Ground-state conditions on ⟨XX + YY⟩ for the spin-1/2 XY model in a field on a four-coordinated tetragonal net, J = (0.6, 1), h = 1.2

Spins 1/2 with Pauli matrices X, Y, Z sit on an infinite four-coordinated tetragonal net. Its 3D cell has eight sites (A1 to A8), and A2(0,0,1) is A2 shifted by (0,0,1) cells. Each cell's 16 bonds form two symmetry classes:
class 1, J₁ = 0.6: A1–A2, A1–A2(0,0,1), A3–A4, A3–A4(0,0,−1), A5–A8, A5–A8(0,0,−1), A6–A7, A6–A7(0,0,1) (making chains)
class 2, J₂ = 1: A1–A3, A1–A8(−1,0,−1), A2–A4(0,1,−2), A2–A5, A3–A7(−1,−1,1), A4–A6(0,−1,−1), A5–A6, A7–A8(0,1,1) (making chains)
H = Σ J (XᵢXⱼ + YᵢYⱼ) − h Σ Zᵢ counts each bond once, with h = 1.2. Bound t₂, the mean of ⟨XX + YY⟩ over the class-2 bonds, from both sides, for every periodic state that has the least energy per site, e.

Bounds and ranges are rounded outwards (lower ends down, upper ends up), and a tiny safety margin can shift even round values. Widths and percentages come from the printed numbers.

Let t₁, t₂ be the means of ⟨XX + YY⟩ over each class and m that of ⟨Z⟩ over the sites. Then e = 0.6 t₁ + t₂ − 1.2 m. Averaged over spin rotations about z, a bond has ⟨XX⟩ = ⟨YY⟩ = t/2. A ground state is stationary, ⟨[H, O]⟩ = 0 for any local O. It is also stable, ⟨P†[H, P]⟩ ≥ 0, as no local operator P can lower its energy (Bratteli–Kishimoto–Robinson). Both conditions are linear in the state, so they survive averaging over symmetries.

Call A1 site 0 and its neighbours A2, A2(0,0,1), A3, A8(−1,0,−1) sites 1 to 4. Then
  [H, X₀]/2i = −1.2 Y₀ − 0.6 Z₀Y₁ − 0.6 Z₀Y₂ − Z₀Y₃ − Z₀Y₄
  [H, Y₀]/2i = 1.2 X₀ + 0.6 Z₀X₁ + 0.6 Z₀X₂ + Z₀X₃ + Z₀X₄
For P = aX₀ + ibY₀, stability reads a²(1.2 m − 0.6 t₁ − t₂) + 2ab(−1.2) + b²(1.2 m − 0.6 t₁ − t₂) ≥ 0 for all real a and b. In particular a = ±b gives 2.4 m − 1.2 t₁ − 2t₂ − 2.4 ≥ 0 and 2.4 m − 1.2 t₁ − 2t₂ + 2.4 ≥ 0.

Any state bounds e from above. These repeat a unit along the given cell vectors, perhaps with commuting or disjoint gates on top, so that interval arithmetic can evaluate them on the infinite lattice.
optimized unit | repeated by | e ≤
eight unentangled spins | (1,0,0) (0,1,0) (0,0,1) | −1.825 + 10⁻⁶
eight spins with 16 commuting gates exp(−iθSᶻSᶻ), one a bond, in local axes | (1,0,0) (0,1,0) (0,0,1) | −1.9278
one 16-site cluster | (1,0,0) (0,1,0) (0,0,2) | −1.9031
one 16-site cluster joined by four 4-site gates | (1,0,0) (0,1,0) (0,0,2) | −1.9271

The matrix ⟨P†Q⟩ over any list of operators is positive semidefinite in every state. A ground state averaged over symmetries keeps its energy, so entries can be equated under translations and 16 point operations, and many vanish or coincide by spin symmetries and time reversal. Optimizing over the remaining entries, or moments, is a semidefinite program, whose dual certificate is verified in interval arithmetic. The list is centred on A1, with 1 included, and reach is the sum of an operator's sites' distances from the centre, in bonds. This positivity uses X, Y, Z to reach 2 (51); H's own bond strings to reach 3 (32); other Pauli strings on bonds to reach 1 (28); products of spins two steps apart to reach 2 (162). Stability uses X, Y, Z to reach 1 (15); bond strings to reach 1 (36). The equations come from those short products O of two listed operators whose commutator needs no new moment. Each row minimizes and maximizes t₂, and also e where no trial energy is assumed.
row | constraints | moments | equations | t₂ | width, of the possible 4 | e | seconds for t₂
1 | positivity, and e at most the unentangled state's | 1013 | 0 | −1.324 to −0.670 | 16% | ≥ −2.0089 | 2
2 | positivity, and e at most the best trial state's | 1013 | 0 | −1.270 to −0.831 | 11% | ≥ −2.0089 | 2
3 | positivity and stationarity, with no trial state | 1013 | 10 | −1.366 to 1.366 | 68% | −2.0088 to 2.0088 | 1
4 | row 3, and stability for P on one site | 1013 | 10 | −1.366 to 0.001 | 34% | −2.0088 to −1.1999 | 2
5 | row 3, and stability for sums of one-site operators | 1013 | 10 | −1.349 to 0.001 | 34% | −2.0088 to −1.1999 | 2
6 | row 5, with bond strings in those sums | 1013 | 10 | −1.336 to −0.009 | 33% | −2.0088 to −1.1999 | 2
7 | row 6 without stationarity | 1013 | 0 | −1.342 to −0.009 | 33% | −2.0089 to −1.1999 | 2
8 | row 6, and e at most the best trial state's | 1013 | 10 | −1.261 to −0.837 | 11% | ≥ −2.0088 | 2
9 | row 8 with longer lists | 3227 | 79 | −1.194 to −0.880 | 7.9% | ≥ −1.9876 | 35

Row 9 takes X, Y, Z to reach 3 (141); three-spin products to reach 2 (162) for positivity and X, Y, Z to reach 2 (51) for stability. The trial energy alone (row 2) leaves a window of 0.439, stability and stationarity alone (row 6) leave 1.327, and together (row 8) they leave 0.424. With no wavefunction at all, the conditions prove e ≤ −1.1999, which is weaker than even the unentangled state.

The rows' certificates aren't printed. Row 9 gives the best lower bound on e, and a trial state the best upper one. So −1.9876 ≤ e ≤ −1.9278, which is 0.1028 to 0.1626 below the unentangled state's −1.825. Diagonalizing 16 sites with periods (1,0,0) (0,1,0) (0,0,2) gives an uncertified −1.9880, which the lower bound rules out for the infinite lattice.
The result is −1.194 ≤ t₂ ≤ −0.880, from row 9. The unentangled state has −0.859, which is ruled out, and the best trial state has −1.002. Row 8 also bounds other symmetry-averaged means:
mean | proved range
t₁ | −1.139 to −0.668
m | 0.119 to 0.506
XX on A1–A1(0,0,1) (2 steps apart) | 0.085 to 0.549
XX on A1–A5 (2 steps apart) | 0.261 to 0.519
XX on A1–A3(0,0,−1) (3 steps apart) | −0.646 to 0.040
XX on A1–A2(0,0,−1) (3 steps apart) | −0.751 to 0.390

At other fields, row 6 needs no trial state to give:
h | t₂ | e | width of e's range, relative to its lower end
0.45 | −1.366 to 0.164 | −1.8649 to −0.6228 | 67%
0.7 | −1.366 to 0.098 | −1.8970 to −0.7737 | 59%
0.95 | −1.362 to 0.035 | −1.9447 to −0.9586 | 51%
1.45 | −1.281 to −0.029 | −2.0898 to −1.4499 | 31%
1.7 | −1.199 to 0.001 | −2.1889 to −1.6999 | 22%
2.2 | −0.951 to 0.001 | −2.4442 to −2.1999 | 10%